Weighted cluster bounds for the Kondo–Hubbard model on the triangular lattice at n = 3/4

Spin-½ electrons move on an infinite two-dimensional lattice. Each site i also has a localized spin ½, labelled i′. The bond vectors, in the lattice basis, are (1,0), (0,1), (1,1). Each site has six bonds.

  H = −Σ_bonds t T_ij + Σ_sites [U d_i + J_K S_i·S_i′],

with T_ij = Σ_σ (c†_iσ c_jσ + h.c.), n_i = n_i↑ + n_i↓, d_i = n_i↑ n_i↓ and S_i the spin at i. Here t = 1, U = 5 and J_K = 1.5. There are n = 3/4 electrons per site, and e is the ground-state energy per site. How well do clusters of 2 to 5 sites, and stars, bound e from below?

Bounds are rounded outwards (lower ones down, upper ones up), and levels are rounded down unless marked “about”. Unless stated otherwise, gaps and percentages come from the printed numbers.

Single bonds. Sharing each site's terms equally among its bonds writes H as a sum of two-site operators h.
  3 per cell: h = −T_12 + 0.25(S_1·S_1′ + S_2·S_2′) + (5/6)(d_1 + d_2). With N = 0 to 4 electrons the lowest levels are 0, −0.0625 − 0.125√73 ≥ −1.1306, −1.6466, 37/48 − 0.125√73 ≥ −0.2972 and 5/3.
A bond holds N = 3/2 on average, and the cheapest mixture has N = 1 and 2, with weights 1/2 and 1/2, so e ≥ 3 × [1/2 × (−1.1306) + 1/2 × (−1.6466)] = −4.1658.

Stars. Give each site its own terms, with μ = 0.5, and half of each of its bonds. Its neighbours then enter through a single orbital 2, with hopping ½√(Σt²).
  Σt² = 6 × 1², so h = −√1.5 T_12 + 1.5 S_1·S_1′ + 5 d_1 − 0.5 n_1, with lowest levels 0, −0.8125 − 0.0625√553 ≥ −2.2823, −2.4995, 1.1875 − 0.0625√2409 ≥ −1.8801 and 4 for N = 0 to 4.
So e ≥ −2.4995 + 0.5 × 0.75 = −2.1245.

Upper bounds come from trial states. Uncorrelated sites, filled at random so as to minimize just the on-site terms, have energy −0.84375. A Fermi sea among frozen local spins (hardly any net spin) gives e ≤ −1.5257. Separate strips holding 2/3 of the bonds, in matrix-product states of bond dimension 120, give e ≤ −1.5410. A gap is the distance from a lower bound to −1.5410, relative to the energy −0.84375 + 1.5410 ≈ 0.6973 gained over the uncorrelated sites.

Anderson's clusters. Averaging a ground state over the lattice's symmetries keeps its energy and gives equivalent terms equal means. So if a cluster operator h has the same total coefficient, for each type of term, as one cell of H − μ Σ n_i, then e − 0.75μ = ⟨h⟩, which is at least the lowest level λ of h over all sectors of particle number and Sᶻ. Each bound has its own best μ, and a cluster's means refer to a mixture of the lowest states of h with the right density. The table gives the lower bound on e when each total is shared equally, and when the shares are optimized. Sites are named by position, so 10 is the site at (1,0).
row | sites | shape | bonds | largest sector | equal weights | optimized | gap | seconds
(a) | 00 01 11 | triangle | 3 | 56 | −3.3393 | −3.3393 | 258% | <0.1
(b) | 00 01 10 11 | two triangles | 5 | 346 | −2.8788 | −2.6809 | 163% | 0.3
(c) | 00 01 02 11 12 | three triangles | 7 | 2252 | −2.6335 | −2.4632 | 132% | 3
No row reaches the star bound.

Number the sites as listed, from 1. Row (b) has bonds 12 13 14 24 34. Its optimized weights, at μ = 1.2, round to
  h = −2.57(T_12 + T_13 + T_24 + T_34)/4 − 0.43 T_14 + 1.5(S_1·S_1′ + S_4·S_4′)/2 + 2.9(d_1 + d_4)/2 + 2.1(d_2 + d_3)/2 − 0.87(n_1 + n_4)/2 − 0.33(n_2 + n_3)/2.
With 0, 1, 2, … electrons the lowest levels are about 0.00, −2.13, −3.559, −3.584, −3.581, −2.94, −1.75, 0.32, 2.60. The proved minimum gives e ≥ −3.5842 + 1.2 × 0.75 = −2.6842. A separate certificate, not shown, has less rounded coefficients, and its own minimum over all particle numbers gives −2.6809.

Row (c) has bonds 12 14 23 24 25 35 45. In its certificate, at μ = 0.63, h is the sum over rows of the coefficient times the average of the operators.
operators | equal share | mean at equal shares (uncertified) | optimized coefficient, rounded
T_ij, total −3:
  T_12, T_23 | 2/7 | 0.76 | −1.14
  T_14, T_35 | 2/7 | 1.00 | −0.42
  T_24, T_25 | 2/7 | 0.98 | −1.06
  T_45 | 1/7 | 0.59 | −0.38
S_i·S_i′, total 1.5:
  S_1·S_1′, S_3·S_3′ | 2/5 | −0.36 | 0.11
  S_2·S_2′ | 1/5 | −0.05 | 1.2
  S_4·S_4′, S_5·S_5′ | 2/5 | −0.21 | 0.19
d_i, total 5:
  d_1, d_3 | 2/5 | 0.06 | 0.67
  d_2 | 1/5 | 0.07 | 2.31
  d_4, d_5 | 2/5 | 0.07 | 2.02
n_i, total −0.63:
  n_1, n_3 | 2/5 | 0.83 | 0.05
  n_2 | 1/5 | 0.63 | −0.22
  n_4, n_5 | 2/5 | 0.73 | −0.46
The levels are about 0.00, −1.97, −2.83, −2.935, −2.936, −2.77, −2.45, −1.76, −0.88, 0.37, 3.74. The proved minimum gives e ≥ −2.9362 + 0.63 × 0.75 = −2.4637. A separate certificate with less rounded coefficients gives −2.4632. Equal weights let ⟨T_14⟩ exceed ⟨T_45⟩ by 0.41, and the optimum brings both to about 0.78.

Reweighting (c) gains 0.1703, or 16% of its gap at equal weights. By the unrounded bounds of separate runs, reweighting only S_i·S_i′ gives 43% of that gain, only T_ij gives 21%, only n_i gives 15% and only d_i gives under 1%. Reweighting all but S_i·S_i′ gives 58%, all but T_ij gives 51%, all but n_i gives 90% and all but d_i gives 86%.

The gap 0.9222 of (c) splits among the terms of H by the difference of their uncertified means:
term | coefficient per site | mean in the bound | in the best trial state | part of the gap
T_ij | −3 | 0.7850 | 0.3686 | 1.249
S_i·S_i′ | 1.5 | −0.2692 | −0.3951 | −0.189
d_i | 5 | 0.0591 | 0.0315 | −0.138

Result: −2.1245 ≤ e ≤ −1.5410, a gap of 84%. The lower bound comes from the stars, as worked above. The best mean-field energy found, −1.5257, is too high by 0.0153 to 0.5988.